Extending a lower bound as orbitals are added: one C=N bond and two lone pairs of formamidine with its H4–N1–C–N3 dihedral at 60°

Formamidine (CH₄N₂, SMILES NC=N, with its heavy atoms numbered from the left), turned about its N1–C bond so that the dihedral H4–N1–C–N3 is 60° (from 8°). Bond lengths in Å: C–N3 1.26. We keep 8 electrons in 6 localized RHF/6-31G* orbitals, and freeze the other 16. Filled in the mean field: 1 = σ(C–N3), 2 = sp(N3), 3 = p(N1), 4 = π(C–N3). Empty: 5 = π*(C–N3), 6 = σ*(C–N3).

Let a_p and b_p remove an up and a down electron from orbital p, and E_pq = a_p†a_q + b_p†b_q. Then H = Σ h_pq E_pq + ½ Σ (pq|rs) (E_pq E_rs − δ_qr E_ps) is defined by these rounded integrals, with h_pq = h_qp and (pq|rs) = (qp|rs) = (rs|pq). Any others are set to zero. That can drop small repulsion integrals, apart from their mean field, which we add to h. With that and the rounding, this H is only a model of the active space. Energies are in millihartree.
h11 = −4543, h22 = −3617, h33 = −2542, h44 = −3480, h55 = −3145, h66 = −3021, h12 = −102, h13 = −5, h16 = 278, h23 = −26, h26 = 132, h34 = −2, h35 = −94, h36 = 113, h45 = 279, h56 = −3
(11|11) = 847, (11|22) = 530, (11|33) = 276, (11|44) = 578, (11|55) = 558, (11|66) = 737, (22|22) = 741, (22|33) = 201, (22|44) = 483, (22|55) = 465, (22|66) = 521, (33|33) = 638, (33|44) = 259, (33|55) = 299, (33|66) = 295, (44|44) = 510, (44|55) = 501, (44|66) = 544, (55|55) = 535, (55|66) = 557, (66|66) = 704
(12|12) = 34, (14|14) = 74, (15|15) = 26, (16|16) = 159, (24|24) = 35, (25|25) = 38, (26|26) = 33, (35|35) = 10, (36|36) = 11, (45|45) = 147, (46|46) = 31, (56|56) = 43
(11|12) = −14, (11|13) = 19, (11|16) = −48, (11|26) = −46, (11|35) = 27, (11|36) = −35, (11|45) = −35, (22|12) = 40, (22|13) = 14, (22|16) = −120, (22|34) = −15, (22|35) = 25, (22|36) = −25, (22|45) = −151, (33|12) = −16, (33|16) = 35, (33|26) = −17, (33|35) = −43, (33|36) = 43, (33|45) = 52, (44|16) = −36, (44|26) = −21, (44|35) = 24, (44|36) = −24, (44|45) = −45, (55|26) = −23, (55|35) = 23, (55|36) = −21, (66|12) = −11, (66|13) = 13, (66|16) = −32, (66|26) = −35, (66|35) = 25, (66|36) = −32, (66|45) = −21
(12|16) = −23, (12|26) = −15, (12|45) = −20, (13|16) = −13, (13|45) = −10, (14|24) = 19, (14|25) = −28, (14|56) = 50, (15|24) = −14, (15|46) = 28, (16|26) = −15, (16|34) = 11, (16|45) = 116, (24|25) = −34, (24|46) = −11, (24|56) = 10, (25|56) = −17, (26|45) = −18, (34|45) = 15

We have numbered the empty orbitals roughly in order of falling occupation, from a preliminary diagonalization of the whole active space. We begin with orbitals 1 to 5, dropping every term of H that has another, and then bring back orbital 6. H, E₀, the operators and the sums over orbitals always refer to the orbitals kept so far.

E₀ is the lowest energy of this finite-basis H for 8 electrons with total spin 0. ⟨H⟩ is linear in the moments γ_pq = ⟨E_pq⟩ and Γ(pq|rs) = ⟨E_pq E_rs⟩ − δ_qr γ_ps, the spin-free one- and two-electron reduced density matrices (RDMs). As H is real, we can take the state to be real, with γ_pq = γ_qp and Γ(pq|rs) = Γ(rs|pq) = Γ(qp|sr). Minimizing ⟨H⟩ over all values of the moments that meet a chosen set of necessary conditions is a semidefinite program, and gives a lower bound (the variational 2-RDM method, or bootstrap).

Our operators are the excitations E_pq, the triplet excitations M_pq = √6 b_p†a_q, the singlet pairs S_pq = b_q a_p + b_p a_q, the triplet pairs T_pq = √6 a_q a_p, the hole pairs S† and T†, and c_p = √2 a_p and c†. The square roots only clear fractions. Averaging a state over all directions of its spin leaves γ and Γ unchanged, so we always do so, for trial states too. Then γ and Γ determine the averages of our operators' products. Normal ordering gives
⟨E_pq†E_rs⟩ = δ_pr γ_qs + Γ(qp|rs)
⟨M_pq†M_rs⟩ = 3δ_pr γ_qs − Γ(qp|rs) − 2Γ(qs|rp)
⟨S_pq†S_rs⟩ = Γ(pr|qs) + Γ(ps|qr)
⟨T_pq†T_rs⟩ = Γ(pr|qs) − Γ(ps|qr)
For holes, add 2δ_pq w_rs + 2δ_rs w_pq − δ_ps w_rq − δ_rq w_ps to each Γ(pq|rs), where w = δ − γ.

The N-representability conditions that we impose are:
- Sum rules, two for the number of electrons and one for the total spin: Σ γ_pp = 8, Σ_r Γ(pq|rr) = 7γ_pq and Σ_r Γ(pr|rq) = −2γ_pq.
- Box bounds: 0 ≤ γ_pp ≤ 2, 0 ≤ Γ(pp|qq) ≤ 4, and any other γ is within ±1 and Γ within ±2.
- ⟨A†A⟩ ≥ 0 for each single operator A above.
- The square O†O has ⟨O†O⟩ ≥ 0 for every real combination O of the operators in a chosen basis, so that their moment matrix ⟨A†B⟩ is positive semidefinite. It has a block for each type of operator, and the constant 1 counts as type E. Complete blocks give the P (S, T), Q (S†, T†) and G (E, M) conditions. With only two holes, as at the start, Q alone would already be exact.

This H is small enough to diagonalize, so we do that first. To make a trial state, we take the main kets of the exact lowest state, and optimize and round their amplitudes. This trial state, which we don't normalize, gives an upper bound. In its kets, pq creates the singlet pair a_p†b_q† + a_q†b_p†, and pp creates a_p†b_p†.
ψ = 500|11 22 33 44⟩ − 92|11 22 33 55⟩ − 16|11 33 44 55⟩ + 8|11 22 33 45⟩ − 4|11 22 34 55⟩ − 4|11 22 44 55⟩ − 3|12 33 44 55⟩ − 3|22 33 44 55⟩
Its energy is U ≈ −16634.520, and its correlation energy, counted from its first ket, is 29. The orbitals hold 2.00, 2.00, 2.00, 1.93 and 0.07 electrons. By the gap we mean U minus the lower bound, and by a gain or loss a rise or fall of the lower bound. We also solve with complete blocks beforehand, and use that bound and E₀ to judge our progress and decide when to stop.

We start with these operators in the basis:
Complete blocks: E, M
The bound is then −16637.035.

At each step we look for single operators or small groups that would rule out the current minimizer, and shortlist them, mainly by cheap estimates that use ψ. We try each candidate by solving again, and keep the one that raises the bound most per operator. Those that we show or work through are picked afterwards: the winner, and a sample that favours large gains and violations. Choices are made before rounding, and ties or very near ties are broken arbitrarily. Gains, losses and computed bounds follow from the rounded gaps, so a very small gain or loss shows as zero. Moments, matrix entries, weights and other diagnostics are each rounded from unrounded values, so they can disagree in the last digits, or show as zero when small. Numbers are computed in floating point unless they are called proved. Proved bounds are rounded outwards, and the windows between them come from the printed numbers, as do percentages. By the minimizer we mean the optimal moments, taken near their analytic centre if they aren't unique.

The dual solution is a certificate: it writes ⟨H⟩ as the bound plus nonnegative terms, such as weighted squares. A term's slack is its value in ψ, so the slacks add up to the gap and show where the bound, or ψ, falls short. In a tight certificate, an operator's square can therefore have a large weight only if the operator nearly annihilates ψ. A certificate's split into squares isn't unique, so squares that we quote in different places can come from different splits. If a square averages to −v at the minimizer, forcing it up to zero should raise the bound by about kv²/2, where k is its stiffness. A new operator often gains more than that, since it allows other squares too. One extra solve gives the stiffness of every square: 1/k = gᵀ(∇²Φ)⁻¹g, where g is the gradient of that average with respect to the independent moments, and Φ = −μ Σ log det is the interior-point solver's barrier, summed over the blocks and scalar inequalities, at the central path's point with μ = gap/200.

Step 1. The gap is 2.515. We try 22 candidates, and show 8.
Terms with most slack, taking at most one from each block: the square of M15 + 0.97 M25 − 0.86 M24 − 0.23 M32 + … with weight 24 has 0.7; the square of E14 − 0.99 E25 − 0.42 E15 + 0.38 E24 + … with weight 116 has 0.5.
(a) The minimizer has Γ(22|22) = 1.988 (1.998 in ψ) and Γ(25|25) = −0.10 (−0.06 in ψ; coefficient 38 in ⟨H⟩, counting every term with this moment). For A = S22† and B = S55†,
⟨A†A⟩ = 4 − 4γ22 + 2Γ(22|22) = 0
⟨A†B⟩ = 2Γ(25|25) = −0.20, ⟨B†B⟩ = 4 − 4γ55 + 2Γ(55|55) = 3.84
So O = A + 0.05B has ⟨O†O⟩ = −0.010, against 0.0013 in ψ.
Adding S22† and S55† would give the enlarged matrix the lowest eigenvalue −0.011, whose eigenvector's square has stiffness 7700, which suggests a gain of 0.47. They gain 0.339.
(b) The minimizer has Γ(24|24) = −0.012 (0.011 in ψ; coefficient 35 in ⟨H⟩), Γ(25|25) = −0.10 (−0.06 in ψ; coefficient 38 in ⟨H⟩), γ22 = 1.994, γ44 = 1.929, γ55 = 0.08, Γ(22|22) = 1.988, Γ(44|44) = 1.925, Γ(45|45) = −0.37 and Γ(55|55) = 0.08. For O = S22† + S44† + 0.2 S55†,
⟨O†O⟩ = [4 − 4γ22 + 2Γ(22|22)] + [4 − 4γ44 + 2Γ(44|44)] + 0.04[4 − 4γ55 + 2Γ(55|55)] + 4Γ(24|24) + 0.8Γ(25|25) + 0.8Γ(45|45) = 0.000 + 0.134 + 0.154 − 0.048 − 0.080 − 0.296 = −0.136, against 0.001 in ψ.
Adding S22†, S44† and S55† would give eigenvalue −0.070 and stiffness 770, so we expect 1.9. They gain 1.236.
(c) The minimizer has γ55 = 0.079 (0.068 in ψ). For A = T35† and B = T45†,
⟨A†A⟩ = 6 − 3γ33 − 3γ55 + Γ(33|55) − Γ(35|53) = 0
⟨A†B⟩ = −3γ34 + Γ(34|55) − Γ(35|54) = −0.0063, ⟨B†B⟩ = 6 − 3γ44 − 3γ55 + Γ(44|55) − Γ(45|54) = 0
So O = A + B has ⟨O†O⟩ = −0.013, against 0 in ψ.
Adding T35† and T45† would give eigenvalue −0.0063 and stiffness 4100, so we expect 0.081. They gain 0.091.
Gains from other candidates: S11†, S22†, S44† and S45† → 0.605; S11†, S22†, S44† and S55† → 2.138; S11†, S22† and S45† → 0.220; S11† and S55† → 0.273; S22†, S44† and S45† → 0.416.
We keep S11†, S22†, S44† and S55†. To see why S44† and S55† go together, note that S44†|11 22 33 55⟩ = S55†|11 22 33 44⟩. These kets have amplitudes −92 and 500 in ψ, so they cancel in S44† + 0.18 S55†. Its square averages to 0.0001 in ψ, against 0.13 for S44† alone. The new certificate has S55† in the square of S44† + 0.81 S22† + 0.6 S11† + 0.22 S55†, with weight 42, and its cross terms with S55† supply 36 of the coefficient 147 of Γ(45|45) in ⟨H⟩.

With 4 operators added, the gap is 0.377. We stop here, and accept this gap against the 0.037 that complete blocks would leave. We try removing each operator in turn, and drop E11, E31, E41, E51, M11, M13, M31 and M43, which add little. The gap is then 0.396.

The sum-of-squares certificate for the conditions that we chose, rounded to rational numbers and verified in exact arithmetic, proves E₀ ≥ −16634.916.

With the trial state, we have proved −16634.916 ≤ E₀ ≤ −16634.519, a window of 0.397, or 1.4% of ψ's correlation energy. Our earlier diagonalization gave E₀ ≈ −16634.557, so the lower bound is off by 0.359 and the upper by 0.038.

Now bring back orbital 6, σ*(C–N3). That can lower E₀, so the last lower bound need not hold.

As before, we first diagonalize H, solve with complete blocks, and make a trial state:
ψ = 500|11 22 33 44⟩ − 83|11 22 33 55⟩ − 26|22 33 44 66⟩ − 16|11 33 44 55⟩ − 15|16 22 33 45⟩ + 11|14 22 33 56⟩ + 10|11 22 33 45⟩ − 7|11 22 33 66⟩ + 7|22 33 55 66⟩ + 6|11 26 33 45⟩ − 6|11 33 44 66⟩ − 5|22 33 44 55⟩ − 4|11 22 34 55⟩ − 4|12 33 44 66⟩ − 3|11 22 44 55⟩ − 3|12 33 44 55⟩ + 3|16 22 33 55⟩ − 2|11 22 44 66⟩ − 2|16 22 33 44⟩ + 2|16 33 44 55⟩ + |12 33 55 66⟩
Its energy is U ≈ −16660.427, and its correlation energy, counted from its first ket, is 54. The orbitals hold 1.99, 2.00, 2.00, 1.94, 0.07 and 0.02 electrons, each rounded separately.

With the basis that we have, the bound is −21316.

No operator in the basis acts on the new orbital yet. So for as long as box bounds account for over 30% of the gap, we try whole classes of operators that do, and keep the class that gains most per operator if it closes at least a fifth of the gap. The gap is 4656.
Terms with most slack: 232(2 + Γ(16|54)) has 472; 232(2 + Γ(16|45)) has 427; 161(2 − Γ(16|22)) has 325.
The off-diagonal moments that lower the minimizer's energy most, relative to ψ, are Γ(16|22) = 2 (−0.02 in ψ; coefficient −240 in ⟨H⟩), Γ(16|54) = −2 (0.03 in ψ; coefficient 232 in ⟨H⟩), Γ(16|45) = −2 (−0.16 in ψ; coefficient 232 in ⟨H⟩) and γ16 = −0.57 (−0.01 in ψ; coefficient 556 in ⟨H⟩).
add | gain
E16, E26, E36, E46, E56 | 3588
E16, E26, E36, E46, E56, E61, E62, E63, E64, E65, E66 | 4621
E61, E62, E63, E64, E65 | 2970
M16, M26, M36, M46, M56 | 3467
M16, M26, M36, M46, M56, M61, M62, M63, M64, M65, M66 | 4430
M61, M62, M63, M64, M65 | 2517
S16, S26, S36, S46, S56, S66 | 172
S16†, S26†, S36†, S46†, S56†, S66† | 1021
T16, T26, T36, T46, T56 | 8
T16†, T26†, T36†, T46†, T56† | 7
We keep E16, E26, E36, E46 and E56.

The gap is 1068.
Slack in each block or other part of the certificate, leaving out any that rounds to zero: box bounds 1030, single operators 2, E 31, M 3, S† 2.
Terms with most slack: 159(2 + Γ(16|16)) has 301; 100(2 + Γ(14|56)) has 197; 56(2 + Γ(15|46)) has 113.
Off the diagonal, the energy is lowered most by Γ(16|16) = −2 (−0.10 in ψ; coefficient 159 in ⟨H⟩), Γ(14|56) = −2 (−0.03 in ψ; coefficient 100 in ⟨H⟩), Γ(11|16) = 1.98 (−0.01 in ψ; coefficient −96 in ⟨H⟩) and Γ(15|46) = −2 (0.02 in ψ; coefficient 56 in ⟨H⟩).
add | gain
E61, E62, E63, E64, E65 | 960
E61, E62, E63, E64, E65, E66 | 1033
M16, M26, M36, M46, M56 | 331
M16, M26, M36, M46, M56, M61, M62, M63, M64, M65, M66 | 982
M61, M62, M63, M64, M65 | 306
S16, S26, S36, S46, S56, S66 | 84
S16†, S26†, S36†, S46†, S56†, S66† | 570
T16, T26, T36, T46, T56 | 8
T16†, T26†, T36†, T46†, T56† | 7
We keep E61, E62, E63, E64 and E65.

The gap is 107.7.
Slack by part: box bounds 73, single operators 1, E 30, M 2, S† 2.
Terms with most slack: 32(2 + Γ(16|66)) has 64.
add | gain
E66 | 73.1
M16, M26, M36, M46, M56 | 22.6
M16, M26, M36, M46, M56, M61, M62, M63, M64, M65, M66 | 98.1
M61, M62, M63, M64, M65 | 11.9
S16, S26, S36, S46, S56, S66 | 72.6
S16†, S26†, S36†, S46†, S56†, S66† | 83.6
T16, T26, T36, T46, T56 | 7.7
T16†, T26†, T36†, T46†, T56† | 7.1
We keep E66, which counts the electrons in σ*(C–N3).

Step 1. The gap is 34.6. We try 29 candidates, and show 12.
(a) The minimizer has Γ(15|46) = −0.26 (0.02 in ψ; coefficient 56 in ⟨H⟩), γ11 = 1.97, γ66 = 0.031, Γ(15|51) = −0.05 and Γ(46|64) = −0.016. For O = E46 + 0.1 E51,
⟨O†O⟩ = [γ66 + Γ(46|64)] + 0.01[γ11 + Γ(15|51)] + 0.2Γ(15|46) = 0.0150 + 0.0192 − 0.0520 = −0.0178, against 0.024 in ψ.
Adding E51 would give eigenvalue −0.035 and stiffness 6000, so we expect 3.7. It gains 6.5.
(b) The minimizer has Γ(13|16) = 0.17 (0.00 in ψ; coefficient −26 in ⟨H⟩), Γ(13|31) = −1.97 and Γ(16|61) = 0.02. For O = E31 − 0.8 E16,
⟨O†O⟩ = [γ11 + Γ(13|31)] + 0.64[γ66 + Γ(16|61)] − 1.6Γ(13|16) = 0.00 + 0.03 − 0.27 = −0.24, against 0.012 in ψ.
Adding E31 would give eigenvalue −0.19 and stiffness 140, so we expect 2.5. It gains 3.1.
(c) The minimizer has Γ(13|26) = 0.101 (0.00 in ψ; coefficient 0 in ⟨H⟩), γ22 = 1.99, Γ(11|66) = 0.03, Γ(16|23) = 0.00, Γ(22|33) = 3.97 and Γ(23|32) = −1.98. For O = M16 + M32,
⟨O†O⟩ = [3γ66 − 2Γ(11|66) − Γ(16|61)] + [3γ22 − 2Γ(22|33) − Γ(23|32)] − 2[2Γ(13|26) + Γ(16|23)] = 0.01 + 0.01 − 0.40 = −0.38, against 0.021 in ψ.
Adding M16 would give eigenvalue −0.30 and stiffness 24, so we expect 1.1. It gains 13.4.
Gains from other candidates: M16, M31 and M61 → 23.9; M26 → 0.3; M64 → 2.3; M65 → 0.8; S14 and S56 → 9.0; S12† → 0.9; S14† and S56† → 10.8; S36† → 2.5; S66† → 9.3.
We keep M16, which moves an electron from σ*(C–N3) to σ(C–N3) and flips its spin. Since M16 puts an electron into the nearly full σ(C–N3), it nearly annihilates ψ, and its square averages to only 0.020 there. The new certificate has M16 in the square of M16 + 0.35 M45 + 0.13 M22 − 0.11 M54 + …, with weight 123, and its cross terms with M16 supply 53 of the coefficient 56 of Γ(15|46) in ⟨H⟩.

Step 2. The gap is 21.16. We try 31 candidates, and show 9.
Slack by part: box bounds 0.1, single operators 0.5, E 14.1, M 5.7, S† 0.8.
Terms with most slack: the square of E16 + 0.41 E45 − 0.17 E13 + 0.16 E61 + … with weight 472 has 7; the square of M16 + 0.37 M45 + 0.12 M22 − 0.11 M54 + … with weight 122 has 3.2.
add | lowest eigenvector of the enlarged matrix | eigenvalue −v | eigenvector's square in ψ | k | kv²/2 | gain
E31 | 0.7 E31 − 0.7 E16 − 0.07 E61 − 0.04 E54 + … | −0.18 | 0.003 | 150 | 2.4 | 2.90
M31 | 0.7 M31 + 0.7 M16 + 0.03 M41 − 0.03 M54 + … | −0.57 | 0.010 | 26 | 4.2 | 2.64
M56 | 0.7 M25 + 0.6 M56 + 0.2 M41 − 0.2 M15 + … | −0.014 | 0.010 | 430 | 0.04 | 0.11
M61 | 0.9 M16 + 0.3 M45 − 0.1 M61 − 0.09 M54 + … | −0.095 | 0.032 | 1100 | 5.0 | 7.81
S11, S22, S66 | S66 + 0.1 S11 + 0.08 S22 | −0.083 | 0.037 | 970 | 3.3 | 3.98
S11, S36, S66 | 0.8 S66 − 0.6 S36 + 0.1 S11 | −0.094 | 0.051 | 610 | 2.7 | 4.22
S11, S66 | S66 + 0.1 S11 | −0.058 | 0.020 | 1600 | 2.7 | 2.76
S22, S44, S66 | S66 + 0.08 S22 + 0.05 S44 | −0.037 | 0.036 | 1200 | 0.82 | 1.13
S36† | 0.7 S36† − 0.7 S11† − 0.03 S55† + … | −0.38 | 0.009 | 64 | 4.6 | 2.56
We keep M61, which moves an electron from σ(C–N3) to σ*(C–N3) and flips its spin. Note that M16|22 33 44 66⟩ = −M61|11 22 33 44⟩. These kets have amplitudes −26 and 500 in ψ, so they cancel in M16 − 0.052 M61. Its square averages to 0.0034 in ψ, against 0.020 for M16 alone. The new certificate has M61 in the square of M16 + 0.32 M45 + 0.1 M22 − 0.08 M61 + …, with weight 126, and its cross terms with M61 supply 58 of the coefficient 159 of Γ(16|16) in ⟨H⟩.

Step 3. The gap is 13.35. We try 31 candidates.
Slack by part: single operators 0.5, E 9.3, M 2.8, S† 0.8.
Off the diagonal, the energy is lowered most by Γ(16|16) = −0.135 (−0.104 in ψ; coefficient 159 in ⟨H⟩), Γ(26|26) = −0.16 (−0.02 in ψ; coefficient 33 in ⟨H⟩) and Γ(13|16) = 0.18 (0.00 in ψ; coefficient −26 in ⟨H⟩).
As a check, we then solve for each operator not yet in block E, with these gains: E11 → 0.00; E31 → 2.82; E41 → 1.25; E51 → 0.07.
And for each not yet in block M: M11 → 0.34; M13 → 1.74; M26 → 0.13; M31 → 2.63; M36 → 0.23; M43 → 0.05; M46 → 0.51; M56 → 0.10; M62 → 0.11; M63 → 0.00; M64 → 0.29; M65 → 0.12; M66 → 0.34.
And for each not yet in block S†: S12† → 0.11; S13† → 0.04; S14† → 0.01; S15† → 0.00; S16† → 0.00; S23† → 0.00; S24† → 0.01; S25† → 0.00; S26† → 0.01; S33† → 0.10; S34† → 0.03; S35† → 0.01; S36† → 2.46; S45† → 0.26; S46† → 0.00; S56† → 0.00; S66† → 3.28.
The best of these is also the best of our candidates. We keep S66†, which puts a singlet pair into σ*(C–N3). The new certificate has S66† in the square of S22† + 0.59 S44† + 0.55 S11† + 0.09 S66† + …, with weight 64, and its cross terms with S66† supply 22 of the coefficient 33 of Γ(26|26) in ⟨H⟩.

Step 4. The gap is 10.07. We try 30 candidates, and show 9.
(a) The minimizer has Γ(13|16) = 0.16 (0.00 in ψ; coefficient −26 in ⟨H⟩), γ11 = 1.98, γ66 = 0.02, Γ(11|33) = 3.96, Γ(11|66) = 0.01, Γ(13|31) = −1.98 and Γ(16|61) = 0.01. For O = M16 + M31,
⟨O†O⟩ = [3γ66 − 2Γ(11|66) − Γ(16|61)] + [3γ11 − 2Γ(11|33) − Γ(13|31)] − 6Γ(13|16) = 0.03 + 0.00 − 0.96 = −0.93, against 0.021 in ψ.
Adding M31 would give eigenvalue −0.49 and stiffness 24, so we expect 2.9. It gains 2.43.
(b) The minimizer has Γ(34|56) = −0.012 (0.000 in ψ; coefficient 0 in ⟨H⟩) and Γ(44|55) = 0.036 (0.014 in ψ). For A = M36, B = M45 and C = M54,
⟨A†A⟩ = 3γ66 − 2Γ(33|66) − Γ(36|63) = 0.013
⟨A†B⟩ = −2Γ(34|56) − Γ(36|54) = 0.0231, ⟨B†B⟩ = 3γ55 − 2Γ(44|55) − Γ(45|54) = 0.195
⟨A†C⟩ = −2Γ(35|46) − Γ(36|45) = 0.003, ⟨B†C⟩ = −3Γ(45|45) = 0.996, ⟨C†C⟩ = 3γ44 − 2Γ(44|55) − Γ(45|54) = 5.72
So O = A − 0.8B + 0.14C has ⟨O†O⟩ = −0.0093, against 0.0028 in ψ.
Adding M36 would give eigenvalue −0.018 and stiffness 320, so we expect 0.05. It gains 0.19.
(c) The minimizer has Γ(11|11) = 1.98, Γ(16|16) = −0.12, Γ(33|66) = 0.027, Γ(36|63) = −0.013, Γ(36|66) = 0.005 and Γ(66|66) = 0.006. For O = S36 − 0.9 S66 − 0.1 S11,
⟨O†O⟩ = [Γ(33|66) + Γ(36|63)] + 1.62Γ(66|66) + 0.02Γ(11|11) − 3.6Γ(36|66) − 0.4Γ(13|16) + 0.36Γ(16|16) = 0.014 + 0.010 + 0.040 − 0.018 − 0.064 − 0.043 = −0.061, against 0.028 in ψ.
Adding S11, S36 and S66 would give eigenvalue −0.038 and stiffness 940, so we expect 0.68. They gain 0.76.
Gains from other candidates: E31 → 2.73; M13 → 1.58; M66 → 0.34; S12† → 0.29; S12† and S45† → 1.53; S36† → 2.34.
We keep E31, which moves an electron from σ(C–N3) to p(N1). Since E31 puts an electron into the nearly full p(N1), it nearly annihilates ψ, and its square averages to only 0.0002 there. The new certificate has E31 in the square of E31 + 0.48 E36 − 0.15 E16 − 0.88 + …, with weight 78, and its cross terms with E31 supply −23 of the coefficient −26 of Γ(13|16) in ⟨H⟩.

Step 5. The gap is 7.34. We try 31 candidates, and show 13.
Slack by part: single operators 0.5, E 4.1, M 2.3, S† 0.4.
Terms with most slack: the square of M15 + 0.84 M24 + 0.64 M25 + 0.61 M42 + … with weight 18 has 1.0; the square of E14 + 0.44 E65 − 0.37 E16 + 0.32 E46 + … with weight 206 has 0.9.
(a) The minimizer has Γ(14|25) = 0.027 (0.000 in ψ; coefficient −56 in ⟨H⟩), Γ(14|56) = −0.039 (−0.031 in ψ; coefficient 100 in ⟨H⟩), γ11 = 1.982, γ55 = 0.079, γ66 = 0.018, Γ(14|41) = −1.909, Γ(25|52) = −0.072, Γ(25|65) = 0.005 and Γ(56|65) = −0.005. For O = E56 − 0.9 E25 + 0.7 E41,
⟨O†O⟩ = [γ66 + Γ(56|65)] + 0.81[γ55 + Γ(25|52)] + 0.49[γ11 + Γ(14|41)] − 1.8Γ(25|65) + 1.4Γ(14|56) − 1.26Γ(14|25) = 0.013 + 0.006 + 0.036 − 0.009 − 0.055 − 0.034 = −0.043, against 0.0076 in ψ.
Adding E41 would give eigenvalue −0.022 and stiffness 4100, so we expect 1.0. It gains 1.38.
(b) The minimizer has Γ(14|25) = 0.027 (0.000 in ψ; coefficient −56 in ⟨H⟩) and γ55 = 0.079 (0.065 in ψ). For A = T45† and B = T12†,
⟨A†A⟩ = 6 − 3γ44 − 3γ55 + Γ(44|55) − Γ(45|54) = 0
⟨A†B⟩ = Γ(14|25) − Γ(15|24) = 0.024, ⟨B†B⟩ = 6 − 3γ11 − 3γ22 + Γ(11|22) − Γ(12|21) = 0.007
So O = A − 0.9B has ⟨O†O⟩ = −0.038, against 0.0040 in ψ.
Adding T12† and T45† would give eigenvalue −0.021 and stiffness 410, so we expect 0.09. They gain 0.20.
(c) The minimizer has Γ(44|66) = 0.032 (0.020 in ψ). For A = M46 and B = M51,
⟨A†A⟩ = 3γ66 − 2Γ(44|66) − Γ(46|64) = 0.005
⟨A†B⟩ = −Γ(15|46) − 2Γ(16|45) = 0.35, ⟨B†B⟩ = 3γ11 − 2Γ(11|55) − Γ(15|51) = 5.75
So O = A − 0.06B has ⟨O†O⟩ = −0.016, against 0.0034 in ψ.
Adding M46 would give eigenvalue −0.029 and stiffness 830, so we expect 0.35. It gains 0.39.
Gains from other candidates: M13 → 0.05; M26 → 0.13; M31 → 0.09; M62 → 0.11; M64 → 0.47; S12† and S45† → 1.42; S33† → 0.66; S45† → 0.32; T14† and T56† → 0.13; T15† and T25† → 0.41.
We keep E41, which moves an electron from σ(C–N3) to π(C–N3). The new certificate has E41 in the square of E56 + 0.58 E41 + 0.3 E31 − 0.29 E25 + …, with weight 103, and its cross terms with E41 supply −35 of the coefficient −56 of Γ(14|25) in ⟨H⟩.

Step 6. The gap is 5.96. We try 29 candidates, and show 7.
Off the diagonal, the energy is lowered most by Γ(16|45) = −0.170 (−0.159 in ψ; coefficient 232 in ⟨H⟩), Γ(16|16) = −0.119 (−0.104 in ψ; coefficient 159 in ⟨H⟩), Γ(22|45) = 0.069 (0.063 in ψ; coefficient −302 in ⟨H⟩) and Γ(46|46) = −0.08 (−0.03 in ψ; coefficient 31 in ⟨H⟩).
add | eigenvector | −v | in ψ | k | kv²/2 | gain
E51 | 0.9 E15 − 0.3 E46 + 0.3 E56 + 0.04 E51 + … | −0.0035 | 0.0026 | 40000 | 0.25 | 0.33
M26 | 0.7 M26 − 0.5 M45 − 0.4 M16 + 0.2 M55 + … | −0.025 | 0.0021 | 480 | 0.15 | 0.22
M46 | M46 + 0.2 M25 − 0.2 M15 − 0.06 M35 + … | −0.020 | 0.0019 | 1700 | 0.34 | 0.26
M62 | 0.9 M16 + 0.4 M45 − 0.1 M32 + 0.016 M62 + … | −0.0014 | 0.0010 | 50000 | 0.05 | 0.12
S33† | 0.8 S33† + 0.5 S44† + 0.3 S11† + 0.2 S22† + … | −0.030 | 0.012 | 180 | 0.08 | 0.56
S45† | 0.8 S22† − 0.6 S45† + 0.2 S44† + 0.06 S11† + … | −0.017 | 0.0058 | 1700 | 0.25 | 0.36
T14†, T56† | T14† − 0.03 T56† | −0.0068 | 0.0013 | 19000 | 0.44 | 0.17
We keep S33†, which puts a singlet pair into p(N1). The new certificate has S33† in the square of S33† + 0.05 S22† + 0.03 S11† + 0.016 S66† + …, with weight 128, and its cross terms with S33† supply 8.3 of the coefficient 11 of Γ(36|36) in ⟨H⟩.

Step 7. The gap is 5.40. We try 30 candidates, and show 10.
Slack by part: single operators 0.1, E 3.8, M 0.9, S† 0.6.
add | eigenvector | −v | in ψ | k | kv²/2 | gain
E51 | 0.9 E15 − 0.3 E46 + 0.3 E56 + 0.04 E51 + … | −0.0033 | 0.0023 | 43000 | 0.23 | 0.31
M26 | 0.7 M26 − 0.5 M45 − 0.4 M16 + 0.2 M55 + … | −0.026 | 0.0021 | 470 | 0.16 | 0.21
M36 | 0.5 M36 − 0.5 M16 − 0.4 M33 − 0.3 M15 + … | −0.0020 | 0.0040 | 1800 | <0.01 | 0.02
M46 | M46 − 0.2 M15 + 0.2 M25 − 0.06 M35 + … | −0.023 | 0.0021 | 1800 | 0.48 | 0.29
M56 | 0.7 M25 − 0.5 M56 + 0.4 M24 + 0.3 M42 + … | −0.012 | 0.011 | 1500 | 0.11 | 0.30
M62 | 0.9 M16 + 0.4 M45 − 0.1 M55 + 0.015 M62 + … | −0.0013 | 0.00091 | 58000 | 0.05 | 0.12
S12†, S45† | 0.6 S12† − 0.5 S45† + 0.4 S22† + 0.4 S44† + … | −0.030 | 0.0038 | 1400 | 0.63 | 0.94
S16† | 0.7 S33† − 0.6 S22† + 0.2 S16† − 0.2 S11† + … | −0.00075 | 0.00091 | 15000 | <0.01 | 0.01
S36† | 0.7 S36† + 0.7 S33† + 0.08 S22† + … | −0.0015 | 0.00034 | 11000 | 0.01 | 0.04
S45† | 0.7 S22† − 0.6 S45† + 0.2 S44† − 0.2 S33† + … | −0.016 | 0.0057 | 1200 | 0.15 | 0.34
We keep S12† and S45†. The new certificate has S45† in the square of S12† + 0.66 S22† − 0.61 S45† + 0.48 S44† + …, with weight 32, and its cross terms with S45† supply −51 of the coefficient −68 of Γ(24|25) in ⟨H⟩.

Step 8. The gap is 4.46. We try 29 candidates, and show 8.
Terms with most slack: the square of E14 + 0.52 E56 + 0.41 E65 − 0.3 E46 + … with weight 178 has 0.7; the square of S22† + 0.69 S11† + 0.55 S33† + 0.52 S44† + … with weight 59 has 0.5.
Off the diagonal, the energy is lowered most by Γ(22|45) = 0.073 (0.063 in ψ; coefficient −302 in ⟨H⟩), Γ(16|45) = −0.170 (−0.159 in ψ; coefficient 232 in ⟨H⟩), Γ(16|16) = −0.118 (−0.104 in ψ; coefficient 159 in ⟨H⟩) and Γ(11|35) = −0.028 (0.001 in ψ; coefficient 54 in ⟨H⟩).
add | eigenvector | −v | in ψ | k | kv²/2 | gain
E51 | 0.8 E15 + 0.3 E56 − 0.3 E46 + 0.04 E51 + … | −0.0026 | 0.0016 | 49000 | 0.17 | 0.26
M46 | M46 − 0.1 M15 − 0.07 M25 − 0.06 M35 + … | −0.021 | 0.0017 | 2400 | 0.53 | 0.36
M46, M64 | 0.9 M46 + 0.3 M15 − 0.3 M25 − 0.06 M51 + … | −0.032 | 0.0055 | 1100 | 0.56 | 0.57
M62 | 0.8 M16 + 0.4 M45 + 0.2 M22 + 0.012 M62 + … | −0.00077 | 0.00063 | 110000 | 0.03 | 0.08
M65 | 0.8 M24 + 0.3 M25 + 0.3 M35 − 0.1 M65 + … | −0.0012 | 0.0021 | 12000 | 0.01 | 0.03
S14†, S56† | S14† + 0.08 S56† + 0.05 S33† + … | −0.010 | 0.0002 | 9500 | 0.48 | 0.31
S36† | 0.7 S36† + 0.7 S33† − 0.2 S12† + 0.2 S45† + … | −0.0016 | 0.00059 | 14000 | 0.02 | 0.05
T14†, T56† | T14† − 0.03 T56† | −0.0064 | 0.0013 | 17000 | 0.35 | 0.16
We keep M46, which moves an electron from σ*(C–N3) to π(C–N3) and flips its spin. Note that M46|16 22 33 45⟩ = −M51|11 22 33 44⟩ and M46|14 22 33 56⟩ = M51|11 22 33 44⟩. In ψ, |16 22 33 45⟩, |14 22 33 56⟩ and |11 22 33 44⟩ have amplitudes −15, 11 and 500, so they cancel in M46 − 0.052 M51. Its square averages to 0.0030 in ψ, against 0.019 for M46 alone. The new certificate has M46 in the square of M46 − 0.45 M32 − 0.2 M33 − 0.14 M25 + …, with weight 22, and its cross terms with M46 supply 13 of the coefficient 20 of Γ(24|65) in ⟨H⟩.

Step 9. The gap is 4.10. We try 29 candidates, and show 9.
add | eigenvector | −v | in ψ | k | kv²/2 | gain
E51 | 0.8 E15 − 0.4 E46 + 0.4 E56 + 0.04 E51 + … | −0.0025 | 0.0016 | 47000 | 0.15 | 0.24
M26 | 0.6 M26 − 0.6 M45 + 0.3 M55 − 0.3 M22 + … | −0.0095 | 0.0017 | 1100 | 0.05 | 0.11
M56 | 0.6 M56 − 0.5 M24 − 0.5 M25 − 0.2 M42 + … | −0.0045 | 0.0068 | 1700 | 0.02 | 0.05
M62 | 0.9 M16 + 0.4 M45 + 0.2 M22 + 0.011 M62 + … | −0.00068 | 0.00056 | 120000 | 0.03 | 0.07
M64 | 0.8 M46 − 0.5 M25 + 0.4 M15 − 0.06 M64 + … | −0.012 | 0.0039 | 2500 | 0.18 | 0.21
S11, S44, S66 | S66 + 0.06 S11 + 0.03 S44 | −0.0050 | 0.0032 | 6800 | 0.09 | 0.09
S15† | 0.7 S15† − 0.6 S33† + 0.3 S22† + 0.1 S11† + … | −0.00095 | 0.0028 | 970 | <0.01 | 0.00
S36† | 0.8 S33† + 0.5 S36† − 0.2 S12† + 0.2 S45† + … | −0.00092 | 0.00056 | 18000 | 0.01 | 0.04
T16†, T45† | 0.7 T45† + 0.7 T16† | −0.0048 | 0.00071 | 12000 | 0.14 | 0.13
We keep E51, which moves an electron from σ(C–N3) to π*(C–N3).

In tables, O combines the new operators, and perhaps some already in the basis, so that its square has a negative average at the minimizer.

Steps 10 to 13, showing only what we keep:
step | gap | add | O | ⟨O†O⟩ | in ψ | gain
10 | 3.86 | M64 | M46 − 0.05 M51 − 0.04 M64 | −0.0053 | 0.0058 | 0.24
11 | 3.62 | S26† | S22† + 0.8 S26† − 0.2 S44† + 0.02 S66† | −0.0040 | 0.0027 | 0.09
12 | 3.53 | M62 | M16 + 0.25 M45 − 0.07 M61 − 0.06 M54 + 0.01 M62 | −0.00075 | 0.0011 | 0.12
13 | 3.41 | M26 | M26 − 0.7 M45 + 0.13 M54 − 0.03 M62 | −0.0090 | 0.0068 | 0.07

With 25 operators added, the gap is 3.34. We stop here to keep the program small. We try removing each operator in turn, and drop 10 that add little. We keep these, with a gap of 3.53:
Block E: all but E11 and E32
Block M: M12, M15, M16, M22, M24, M25, M26, M33, M35, M42, M45, M46, M51, M52, M54, M61, M62, M64
Block S†: S11†, S12†, S22†, S26†, S33†, S44†, S45†, S55†, S66†

The sum-of-squares certificate for the conditions that we chose, rounded to rational numbers and verified in exact arithmetic, proves E₀ ≥ −16663.97. These are some of its main squares:
weight | operator | slack
561 | E16 + 0.29 E45 + 0.19 E33 − 0.46 + … | 0.32
293 | E33 + 0.7 E55 + 0.67 E22 − 4.68 + … | 0.35
228 | E14 + 0.41 E65 + 0.28 E56 − 0.19 E15 + … | 0.53
151 | E45 − 0.61 E22 − 0.41 E44 + 2.01 + … | 0.37
133 | M16 + 0.41 M22 + 0.39 M45 + 0.16 M33 + … | 0.09

With the trial state, we have proved −16663.97 ≤ E₀ ≤ −16660.42, a window of 3.55, or 6.6% of ψ's correlation energy. Our earlier diagonalization gave E₀ ≈ −16660.62, so the lower bound is off by 3.35 and the upper by 0.20.

Here is a summary, with the gaps that complete blocks would leave, alone and with the T1 and T2 conditions (⟨O†O + OO†⟩ ≥ 0 for every cubic O):
orbitals | operators kept | gap | with P, Q and G | with T1 and T2 too
5 | 47 | 0.396 | 0.037 | 0.037
6 | 62 | 3.53 | 1.738 | 0.212